Ising complete graph of five spins with a mode that stretches one bond and shortens another

With Pauli matrices X, Y, Z, and no cut-off on the quanta, whose energy is the unit,
H = h + a†a + gV(a + a†), g = 0.4,
h = X₁ + X₂ + X₃ + X₄ + X₅ − 0.25(Z₁Z₂ + Z₁Z₃ + Z₁Z₄ + Z₁Z₅ + Z₂Z₃ + Z₂Z₄ + Z₂Z₅ + Z₃Z₄ + Z₃Z₅ + Z₄Z₅),
V = −Z₂Z₄ + Z₃Z₄.
Enclose the lowest energy E.

Bounds are rounded outwards (lower ones down, upper ones up). Gaps come from the printed numbers.

h has the lowest level −5.2417. With |A|² = A†A, dropping |a + gV|² leaves h − 0.16V² ≥ −5.512, where
V² = 2 − 2Z₂Z₃.
The bound ignores the commutators
C = [h, V] = 2i(Y₂Z₄ + Z₂Y₄ − Y₃Z₄ − Z₃Y₄),
D = [V, C] = −4(X₂ + X₃) − 8X₄ + 8Z₂Z₃X₄,
C†C = 16 − 8(Y₂Y₃ + Z₂Z₃ − X₂X₄ − X₃X₄).

Eigenstates have ⟨[H, Va]⟩ = ⟨(C − V)a − gV²⟩ = 0. Adding cg times this and its adjoint turns the square into |a + g(1 − c)V − gcC|², and leaves h − g²[(1 + c²)V² − c(1 − c)D + c²C†C]. Its lowest level, a lower bound on E for any c, is at least −5.413 at c = 0.05, −5.353 at 0.1, −5.331 at 0.15, −5.346 at 0.2 and −5.398 at 0.25 (near the best of eleven values tried, 10 ms in all). For c = 0.15 the operator is
h − 0.1636V² + 0.0204D − 0.0036C†C = −0.3848 + X₁ + X₅ + 0.9184(X₂ + X₃) + 0.8368X₄ − 0.25(Z₁Z₂ + Z₁Z₃ + Z₁Z₄ + Z₁Z₅ + Z₂Z₄ + Z₂Z₅ + Z₃Z₄ + Z₃Z₅ + Z₄Z₅) + 0.0288(Y₂Y₃ − X₂X₄ − X₃X₄) + 0.106Z₂Z₃ + 0.1632Z₂Z₃X₄.

The adiabatic bound works with the coordinate q = (a + a†)/2 instead. The zero-point energy of an oscillator of frequency κ gives a†a ≥ (1 − κ²)q² − (1 − κ)/2, and what is left can be minimized at each q. The lowest level of h + 0.8qV is concave in q, so it lies above its chords, and its slope is at most 1.6 in size. At q = 0, ±0.2, …, ±1 it is at least −5.242, −5.251, −5.278, −5.324, −5.389, −5.475. With κ = 0.7 the worst piece is −5.242 − 0.045q + 0.51q² − 0.15, at q ≈ 0.044, so E ≥ −5.393. A finer and wider grid gives −5.317 at κ = 0.85, and a coherent state at q = 0 gives E ≤ −5.241.

Ritz gives −5.2876 with 1 quantum, −5.29107 with 2 and −5.2913959 with 4. From below, E ≥ x if every 32×32 pivot Fₙ = h + n − x − (n + 1)g²VFₙ₊₁⁻¹V is positive, where a completed square shows Fₙ ≥ n/2 for large n. With that and Ritz at 15 quanta, E is in [−5.2913975, −5.2913974] (40 ms). Relative to the shift from h's level (≈ 0.0497) the gaps are 444% (square), 80% (commutator) and 52% (adiabatic).

uncertified means | h | V² | D | C†C
lowest level at c = 0 | −5.21 | 1.86 | 14.91 | 30.24
at c = 0.15 | −5.24 | 1.68 | 14.06 | 29.83
Ritz state, with ⟨a†a⟩ ≈ 0.014 | −5.20 | 1.61 | 13.38 | 29.70

As g varies, with the lower bounds on the left:
g | square | commutator (c) | adiabatic (κ) | E | coherent state
0.1 | −5.257 | −5.247 (0.15) | −5.247 (0.99) | [−5.245, −5.244] | −5.241
0.2 | −5.305 | −5.263 (0.15) | −5.262 (0.96) | [−5.254, −5.253] | −5.241
0.3 | −5.387 | −5.291 (0.15) | −5.282 (0.92) | [−5.269, −5.268] | −5.241
0.4 | −5.512 | −5.331 (0.15) | −5.317 (0.85) | [−5.292, −5.291] | −5.241
0.6 | −5.926 | −5.461 (0.15) | −5.417 (0.65) | [−5.371, −5.370] | −5.241
0.8 | −6.641 | −5.696 (0.15) | −5.662 (0.2) | [−5.558, −5.557] | −5.241